Sum-rule bounds on the frontier π polarizability of benzothiazole

Benzothiazole, C₇H₅NS, has the SMILES c1ccc2scnc2c1, whose order numbers its heavy atoms. It is held planar, with these (y, z) in Å: C1 (−0.69, −1.81), C2 (0.72, −1.85), C3 (1.47, −0.67), C4 (0.79, 0.55), S5 (1.40, 2.15), C6 (−0.22, 2.75), N7 (−1.17, 1.87), C8 (−0.62, 0.59), C9 (−1.37, −0.60). Hydrogens lie on the outer bisectors, with C–H = 1.09 Å. Ĥ is the Coulomb Hamiltonian of 8 of its 10 valence π electrons (62 electrons in all are frozen) in 8 orbitals: π₂² π₃² π₄² π₅² of Hartree–Fock (RHF) in 6-31G, and the 4 virtual π combinations closest to the STO-3G space. Its rounded integrals define a finite-basis problem, not the continuum one. Energies are in Eh, with totals counted from E(RHF) = −719.768 Eh. The Fock levels are π₂ −0.479 (20% on C2), π₃ −0.424 (41% on S5), π₄ −0.332, π₅ −0.322, π₆ 0.165 (31% on C6), π₇ 0.217, π₈ 0.276 (28% on N7) and π₉ 0.445. Percentages are uncertified weights of orbitals on atoms and, below, of vectors in excitations i → a of the RHF determinant (only the largest are listed).

ψ is the lowest of 1764 ¹A′ states (in Cs). An excited state n, at ω above it, has strength s = |⟨n|Z|ψ⟩|², where Z sums the electrons' coordinates. Bound α_zz = 2Σs/ω, and likewise α_yy, in atomic units, from the sums m_k = Σsωᵏ, which are expectation values in ψ, and a sharp floor under ω. Bounds are rounded outwards. Widths are taken from the printed bounds; other table entries, intermediate steps and diagnostics use unrounded values.

Z takes ψ into 1763 excited ¹A′ states, as 27% π₅ → π₆, 21% π₄ → π₆ and 19% π₄ → π₇. The lowest (23% π₄ → π₆) has ω ≥ Δ = 0.237. Both ψ and Δ come from an untimed diagonalization, and are then verified. The sums are m₀ = 8.23312, m₁ = 3.23822, m₂ = 1.36032 and m₃ = 0.649533. Putting every ω at Δ gives Unsöld's α_zz ≤ 2m₀/Δ = 16.466/0.237 ≈ 69.5. The mean is a₁ = m₁/m₀ = 0.39332, so by convexity α_zz ≥ 16.466/0.39332 ≈ 41.8. With the variance b₁² = m₂/m₀ − a₁² ≈ 0.01053, the worst case is a 2×2 matrix with elements a₁, b₁ and a* that has one level at Δ. That needs a* = 0.237 + 0.01053/(0.39332 − 0.237) ≈ 0.304, so α_zz ≤ 16.466/(0.39332 − 0.01053/0.3043) ≈ 46.0. From m₃ the true element is a₂ ≈ 0.9277, and 16.466/(0.39332 − 0.01053/0.9277) ≈ 43.10 is a lower bound again. In general the sums through m_2k fix k Lanczos steps, and α_zz = 2m₀/(a₁ − b₁²/(a₂ − b₂²/…)). As the derivatives of 1/ω alternate in sign, this is too low when cut off after a_k (Gauss), and too high when closed by the a* that puts a pole at Δ (Radau):
k | a_k | b_k | a* | α_zz ≥ | ≤ | width/middle
1 | 0.3933 | 0.1026 | 0.3043 | 41.8 | 46.0 | 9.6%
2 | 0.9277 | 0.2919 | 0.3736 | 43.10 | 43.54 | 1.0%
3 | 0.9630 | 0.5141 | 0.6854 | 43.24 | 43.36 | 0.28%
4 | 1.331 | 0.5887 | 0.7741 | 43.284 | 43.316 | 0.074%
5 | 1.550 | 0.6711 | 0.8173 | 43.2955 | 43.3049 | 0.022%

The 5 steps take 15 ms. At k = 2, Gauss puts the rounded strengths 7.960 at 0.374 and 0.274 at 0.947, and Radau 0.592 at 0.237, 7.482 at 0.391 and 0.159 at 1.066. The uncertified spectrum's main lines are 1.32 at 0.318 (41% π₅ → π₆), 4.57 at 0.377 (39% π₅ → π₇) and 0.920 at 0.407 (17% π₃ → π₇). Radau's pole at Δ gives 11% of its bound, but the real level only 0.25% of α_zz. The upper side has 55% of the unrounded slack. The oscillator strengths sum to 2m₁ = 6.48, against 8 active electrons.

Y takes ψ into 1763 excited ¹A′ states, as 18% π₃ → π₈, 18% π₅ → π₆ and 16% π₄ → π₆. The lowest (23% π₄ → π₆) has ω ≥ Δ = 0.237. Here m₀ = 6.802, so α_yy ≤ 13.60/0.237 ≈ 57.4, and then:
k | a_k | b_k | a* | α_yy ≥ | ≤ | width/middle
1 | 0.4424 | 0.1122 | 0.2983 | 30.7 | 34.0 | 10%
2 | 0.7242 | 0.3099 | 0.4625 | 32.00 | 32.55 | 1.7%
3 | 0.8682 | 0.4000 | 0.6314 | 32.24 | 32.38 | 0.43%
4 | 1.275 | 0.5279 | 0.6698 | 32.294 | 32.327 | 0.10%

By each table's last row, the difference α_zz − α_yy lies in [10.9685, 11.0109], and its sign is settled at k = 1. At a frequency ν < 0.237, 2/ω becomes 1/(ω − ν) + 1/(ω + ν). At k = 5, the ν² coefficient of α_zz lies in [314.9, 316.8], and α_zz(ν) in:
ν | k = 1 | k = 2 | k = 5
0.071 | [43.2, 48.6] | [44.69, 45.33] | [44.946, 44.968]
0.14 | [47.9, 59.7] | [50.0, 51.9] | [50.55, 50.67]
0.21 | [58.5, 128.9] | [62.6, 77.3] | [64.2, 66.4]